Bounds on the charge gap of a 12-site piece of the triangular lattice in the extended Hubbard model

The sites, with one orbital each, lie on a triangular grid:

 1   2   3       4   5
   6   7   8   9      10
                11  12

The 16 nearest-neighbour bonds are 1–2–3, 4–5, 6–7–8–9, 11–12, 1–6, 2–6, 2–7, 3–7, 3–8, 4–9, 5–10, 9–11 and 10–12. The Hamiltonian is H = −t Σ hᵢⱼ + U Σ nᵢ↑nᵢ↓ + V Σ (nᵢ − 1)(nⱼ − 1), where hᵢⱼ = Σσ (c†ᵢσ cⱼσ + h.c.) hops along a bond. Here t = 1, U = 12 and V = 3 on the bonds, so energies are in units of t.

E(N) is the lowest energy of this finite lattice model with N electrons and any spin. We bound Δ = E(13) + E(11) − 2E(12).

Bounds are rounded outwards (lower ones down, upper ones up). Differences and percentages come from the printed numbers.

The one-electron levels are −3.2188, −2.0978, −1.4475, −1, −0.8768, 0.3905, 0.4822, 1, 1.1898, 1.5919, 1.7771 and 2.2095, so 12 free electrons close a shell below a gap of 0.0917. Site by site, the frontier orbitals are (0.17, −0.40, −0.45, −0.27, −0.06, 0.33, 0.10, 0.47, 0.16, 0.29, −0.27, −0.06) at 0.3905 and (0.58, 0.13, 0.28, −0.15, −0.04, −0.41, −0.51, 0.24, 0.11, 0.17, −0.15, −0.04) at 0.4822. The interaction alone is least for occupations such as 111111111110, 111111111111 and 211111111111, with 11, 12 and 13 electrons.

energy | N = 11 | N = 12 | N = 13 | second difference
free electrons | −16.8913 | −16.5008 | −16.0186 | 0.0917
least interaction energy | 0 | 0 | 12 | 12
best determinant found (upper bounds) | −4.791 | −3.034 | 7.099 | 8.376
Lanczos vector (upper bounds) | −6.428 | −3.968 | 5.816 | 7.324

The Lanczos vectors have spins 1/2, 0 and 1/2. To prove Δ > 0, lower bounds on E(11) and E(13) must add up to more than 2×(−3.968) = −7.936. For each N we minimize ⟨H⟩ over moments for which ⟨A†B⟩ is a positive semidefinite matrix and ⟨A†(Σnᵢ − N)⟩ = 0, averaging over the symmetry (4↔11, 5↔12), and verify the dual solution in interval arithmetic. For N = 11 and 13 every multiplet has a member with total Sᶻ = ½, so that is fixed too. Rung 0 draws A and B from 1, cᵢσ, nᵢ, nᵢ↑nᵢ↓, cᵢ↑cᵢ↓ and the spins Sᵢ, and each later rung adds a family, all together with adjoints, spin-rotated images and i ↔ j.

rung | added | most moments | seconds | E(11) ≥ | E(12) ≥ | E(13) ≥ | Δ ≥ | Δ ≤
0 | – | 648 | 0.7 | −19.116 | −16.362 | −6.503 | −17.683 | 32.112
1 | nᵢ↓cᵢ↑ on the 12 sites | 932 | 1.2 | −12.253 | −7.835 | −0.169 | −4.486 | 15.058
2 | c†ᵢσ cⱼσ′ and cᵢσ cⱼσ′ on the 16 bonds | 3116 | 20 | −9.345 | −5.450 | 2.707 | 1.298 | 10.288
3 | Sᶻᵢcⱼ↑ + S⁻ᵢcⱼ↓ on the 16 bonds | 4454 | 51 | −8.882 | −4.784 | 3.260 | 2.314 | 8.956

Rung 2 is the first to prove Δ > 0. By the last, 12 electrons are favoured over both 11 and 13 for every chemical potential between −3.968 + 8.882 = 4.914 and 3.260 + 3.968 = 7.228. From rung 2 on, the interaction provably widens the free gap of 0.0917. The last brackets on the three energies are 2.454, 0.816 and 2.556 wide, which makes that on Δ 6.642 wide, or 91% of the trial states' |Δ|.

Rung 1 gives these bounds when it is told less about the sector.

rung 1 with | E(11) ≥ | E(12) ≥ | E(13) ≥ | Δ ≥ | Δ ≤
no condition on Sᶻ | −12.311 | −7.835 | −0.218 | −4.593 | 15.058
only ⟨Σnᵢ⟩ = N | −12.316 | −7.840 | −0.221 | −4.601 | 15.068

These are some of the last rung's uncertified moments, with the symmetry-averaged trial states' in brackets.

moment | N = 11 | N = 12 | N = 13
⟨n₁⟩ | 0.935 (0.911) | 0.996 (0.990) | 1.068 (1.091)
⟨n₂⟩ | 0.900 (0.793) | 0.998 (1.003) | 1.079 (1.104)
⟨n₃⟩ | 0.918 (0.803) | 1.002 (1.006) | 1.078 (1.174)
⟨n₄⟩ | 0.922 (0.989) | 1.001 (1.000) | 1.084 (1.031)
⟨n₅⟩ | 0.926 (0.996) | 1.001 (1.000) | 1.081 (1.014)
⟨n₆⟩ | 0.921 (0.887) | 1.001 (1.006) | 1.075 (1.134)
⟨n₇⟩ | 0.904 (0.771) | 0.999 (1.003) | 1.083 (1.149)
Σ⟨nᵢ↑nᵢ↓⟩ | 0.330 (0.360) | 0.480 (0.385) | 1.311 (1.354)

Around other electron numbers, rung 2 gives:

N | E(N) ≥ | E(N) ≤ | Δ ≥ | trial Δ | Δ ≤
8 | −11.520 | −8.985 | – | – | –
9 | −12.119 | −8.963 | −5.171 | 0.819 | 7.131
10 | −11.577 | −8.122 | −5.220 | 0.853 | 7.763
11 | −9.345 | −6.428 | −4.171 | 0.766 | 6.600
12 | −5.450 | −3.968 | 1.298 | 7.324 | 10.288
13 | 2.707 | 5.816 | −4.369 | 0.694 | 6.912
14 | 12.713 | 16.294 | −5.429 | 0.978 | 8.140
15 | 24.452 | 27.750 | −5.269 | 0.956 | 7.552
16 | 37.518 | 40.162 | – | – | –